Weighted Anderson clusters for a spin-(½, 1, ½, ½, ½, ½) Heisenberg strip with six sites and two triangles per cell

Each cell n ∈ ℤ has spins aₙ, bₙ, cₙ, dₙ, fₙ and gₙ of lengths ½, 1, ½, ½, ½ and ½ (ħ = 1), and

H = Σₙ [aₙ·bₙ + bₙ·cₙ + aₙ·cₙ + bₙ·dₙ + gₙ·bₙ₊₁ + dₙ·fₙ + fₙ·gₙ + dₙ·gₙ].

Bound the ground-state energy per cell, e, by sharing each coupling among its copies in a finite cluster, equally and then optimally.

Gaps come from the printed, rounded bounds.

If the translates of K add up to H, then e is at least K's lowest level. All bounds are verified and rounded outwards. On the consecutive sites d₁, f₁, g₁, a₂, b₂, c₂, d₂ (written d₁…d₂), equal shares give

K = a₂·b₂ + b₂·c₂ + a₂·c₂ + b₂·d₂ + g₁·b₂ + d₁·f₁ + f₁·g₁ + d₁·g₁.

The sectors of K begin at −3.5 for total spin 0 (9 multiplets), −3.5 for 1 (19), −2.300 for 2 (15), −0.186 for 3 (6) and 3 for 4 (1). So e ≥ −3.5.

On d₁…f₂, equal shares give

K = a₂·b₂ + b₂·c₂ + a₂·c₂ + b₂·d₂ + g₁·b₂ + (1/2) (d₁·f₁ + d₂·f₂) + f₁·g₁ + d₁·g₁.

The sectors of K begin at −3.6252 for total spin ½ (28 multiplets), −3.289 for 3/2 (34), −2.343 for 5/2 (21), −0.203 for 7/2 (7) and 3 for 9/2 (1). So e ≥ −3.626.

The lowest multiplet has ⟨d₁·f₁⟩ = 0.25 and ⟨d₂·f₂⟩ = −0.50. To first order, moving part of a positive coupling to a copy with a higher mean raises the level. Optimizing and rounding gives

K = a₂·b₂ + b₂·c₂ + a₂·c₂ + b₂·d₂ + g₁·b₂ + 0.8 d₁·f₁ + 0.2 d₂·f₂ + f₁·g₁ + d₁·g₁.

The sectors of K begin at −3.4324 for total spin ½, −3.314 for 3/2, −2.315 for 5/2, −0.192 for 7/2 and 3 for 9/2. So e ≥ −3.433. This cluster's −3.431 in the table below uses the shares before rounding.

Matrix-product states of bond dimension χ give e ≤ −3.188 (χ = 2), −3.308 (χ = 4), −3.341 (χ = 8), −3.343 (χ = 16) and −3.345 (χ = 32 to 48). For 12 of the 30 clusters tried, picked by their results, the table has the lower bound with equal shares, that level's total spin, and the bound with optimized shares. A gap is the distance to −3.345 as a fraction of |e| ≈ 3.345.

cluster | spins | states | equal shares | total spin | gap | optimized | gap | time
d₁…d₂ | 7 | 192 | −3.5 | degenerate | 4.6% | −3.5 | 4.6% | 0.01 s
c₁…d₂ | 8 | 384 | −3.5 | degenerate | 4.6% | −3.5 | 4.6% | 0.01 s
d₁…f₂ | 8 | 384 | −3.626 | ½ | 8.4% | −3.431 | 2.6% | 0.02 s
f₁…g₂ | 8 | 384 | −3.626 | ½ | 8.4% | −3.431 | 2.6% | 0.02 s
g₁…a₃ | 8 | 384 | −3.5 | degenerate | 4.6% | −3.5 | 4.6% | 0.01 s
a₁…b₂ | 8 | 576 | −3.920 | 0 | 17% | −3.813 | 14% | 0.03 s
b₁…c₂ | 8 | 576 | −3.920 | 0 | 17% | −3.813 | 14% | 0.03 s
d₁…g₂ | 9 | 768 | −3.50001 | degenerate | 4.6% | −3.407 | 1.9% | 0.04 s
c₁…g₂ | 10 | 1536 | −3.50001 | degenerate | 4.6% | −3.407 | 1.9% | 0.05 s
g₁…d₃ | 11 | 4608 | −3.400 | ½ | 1.6% | −3.379 | 1.0% | 0.1 s
a₁…g₂ | 12 | 9216 | −3.650 | 0 | 9.1% | −3.397 | 1.6% | 0.4 s
d₁…d₃ | 13 | 18432 | −3.429 | ½ | 2.5% | −3.374 | 0.87% | 0.8 s

So −3.374 ≤ e ≤ −3.345. The lower bound comes from the row d₁…d₃, by a separate certificate that is not printed. The cluster a₁…b₂, which cuts g₀·b₁ on the left and b₂·c₂, a₂·c₂, b₂·d₂ on the right, leaves an optimized gap of 0.468, which is 5.4 times the 0.086 of d₁…f₂, which cuts b₁·d₁ on the left and f₂·g₂, d₂·g₂ on the right. On d₁…g₂ optimizing gains 0.09301. With the rest kept equal, reweighting dₙ·fₙ alone recovers 71% of the unrounded gain; fₙ·gₙ alone, 71%; dₙ·gₙ alone, under 0.1% (separate gains need not add up).

On d₁…d₃, the rounded shares below, listed from left to right, prove e ≥ −3.375. This cluster's −3.374 in the table above uses the shares before rounding. At the optimum, some state of the lowest level gives all copies of a term one mean. The means are uncertified.

term | copies' means at equal shares | new shares | common mean at the optimum | trial state
aₙ·bₙ | −0.77, −0.77 | 0.56, 0.44 | −0.791 | −0.795
bₙ·cₙ | −0.77, −0.77 | 0.56, 0.44 | −0.791 | −0.795
aₙ·cₙ | 0.25, 0.25 | 0.56, 0.44 | 0.250 | 0.250
bₙ·dₙ | −0.65, −0.77 | 0.66, 0.34 | −0.679 | −0.668
gₙ·bₙ₊₁ | −0.77, −0.65 | 0.49, 0.51 | −0.679 | −0.668
dₙ·fₙ | −0.75, −0.26 | 0.13, 0.87 | −0.349 | −0.344
fₙ·gₙ | 0.00, −0.26 | 0.18, 0.82 | −0.313 | −0.344
dₙ·gₙ | 0.00, −0.14 | 0.16, 0.84 | −0.022 | 0.020

With coupling J on dₙ·gₙ, the cluster d₁…f₂ has these rounded best shares. The upper bounds use χ ≤ 16.

J | equal-share bound | shares of dₙ·fₙ | e ≥ | e ≤
0.25 | −3.561 | 0.6, 0.4 | −3.550 | −3.456
0.5 | −3.527 | 0.7, 0.3 | −3.499 | −3.413
1.5 | −3.896 | 1, 0 | −3.641 | −3.423
2 | −4.212 | 1, 0 | −3.948 | −3.676